A moment bootstrap for the infinite-U Hubbard model on the chain at n = 5/6

Spin-½ electrons move on an infinite one-dimensional lattice, and the operators c are projected so that no site is doubly occupied. The bonds are j–(j+1). Each site has two bonds.

  H = −Σ_bonds t T_ij,

with T_ij = Σ_σ (c†_iσ c_jσ + h.c.) and n_i = n_i↑ + n_i↓. Here t = 1. There are n = 5/6 electrons per site, and e is the ground-state energy per site. Which families of operators raise the lower bound on e most?

Bounds on e are rounded outwards (lower ones down, upper ones up). Gaps and percentages come from the rounded bounds.

For any operators O_a, the matrix ⟨O_a† O_b⟩ is positive semidefinite. The expectation values (moments) of a ground state averaged over the symmetries of H obey this. So the least energy of all symmetric moments that do, and that have the given density, is a lower bound, which a sum of squares certifies. The equation of motion
  [c_1↑, H] = −[c_0↑ + c_2↑] + 0.5 n_1 [c_0↑ + c_2↑] − (S_1·σ [c_0 + c_2])↑
suggests which O to try, with S_i the spin at i and σ the Pauli matrices.

Positive density matrices on single bonds, kept throughout, give e ≥ −0.33334. At that optimum the amplitudes g = ⟨c†_i↑ c_j↑⟩ around a site have Σg² = 2 × 0.083² ≈ 0.014, within Pauli's limit ⟨n↑⟩(1 − ⟨n↑⟩) = 0.417 × 0.583 ≈ 0.243. Operators are taken from windows: those of radius 0 to 15, counted in bonds, around the sites 0 1 2 3 4 5 6 7 hold 8, 10, 12, 14, …, 36 and 38 sites. Taking as O every c_i and c†_i in the largest window gains nothing at this precision. That optimum has Σg² = 2 × 0.083² ≈ 0.014. The site is empty, spin up or spin down with probabilities 0.1667, 0.41665 and 0.41665, and Cauchy–Schwarz limits Σg² to 0.1667 × 0.41665 ≈ 0.069.

Upper bounds come from trial states. Uncorrelated sites, filled at random, have energy 0. A Fermi sea with one fixed spin direction on each site (a net spin of 0.42 per site) gives e ≤ −0.31830. Matrix-product states of bond dimension 16 and 40 give e ≤ −0.31829 and −0.31830, the last with Sᶻ = 5/12 per cell. A gap is the distance from a lower bound to −0.31830, relative to the energy 0.31830 gained over the uncorrelated sites.

Each round now tries every remaining family and keeps the best. One-site operators fill the window of radius 7, and the others that of radius 6, which has 19 bonds. Here a pair i, j is a bond; a triple i, j, k is any three connected sites; l is two bonds from i; ñ_i = n_i − 2/3. Adjoints and all spin components are included. The 5-site ρ is the density matrix of the sites 0 1 2 3 4. Each entry is the rise of the rounded lower bound, in percent of the distance 0.01504 from −0.33334 to the upper bound, and 0 stands for anything under 0.05.
family | new moments at first | round 1 | round 2
{n_i, S_i, c†_i c_j} | 148 | 28.7 | kept
c_i c_j | 36 | 0 | 7.4
ñ_i c_j | 107 | 0 | 7.4
S_i c_j | 159 | 0 | 0
S_i S_j | 53 | 0 | 0
c†_i c_j c_k | 593 | 0 | 0
c†_i c_l | 67 | 0 | 1.0
c_i c_l | 36 | 0 | 0
ñ_i c_l | 104 | 0 | 0
S_i c_l | 154 | 0 | 0
S_i S_l | 52 | 0 | 0
5-site ρ | 283 | 0 | 46.5
Once {n_i, S_i, c†_i c_j} is in, the gain from 5-site ρ grows from 0% to 46.5%. Once {n_i, S_i, c†_i c_j} is in, the gain from ñ_i c_j grows from 0% to 7.4%.

In the ladder each row adds to those above it. The last columns are some uncertified means at one optimum. Sums and limits use their unrounded values.
added | moments | largest matrix | seconds for this solve alone | lower bound | gap | T_ij | S_i·S_j | Σg² | its Cauchy–Schwarz limit
bonds only | 4 | 2 | <0.1 | −0.33334 | 4.7% | 0.333 | −0.254 | 0.014 | 0.069
c_i | 40 | 38 | <0.1 | −0.33334 | 4.7% | 0.333 | −0.245 | 0.014 | 0.069
{n_i, S_i, c†_i c_j} | 188 | 61 | 0.1 | −0.32903 | 3.4% | 0.329 | −0.022 | 0.014 | 0.069
5-site ρ | 449 | 61 | 0.5 | −0.32203 | 1.2% | 0.322 | −0.035 | 0.013 | 0.069

From the bound −0.32203 after round 2, leaving out {n_i, S_i, c†_i c_j} costs 0.01131; 5-site ρ costs 0.00700; c_i costs next to nothing.

Result: −0.32203 ≤ e ≤ −0.31830, a gap of 1.2%.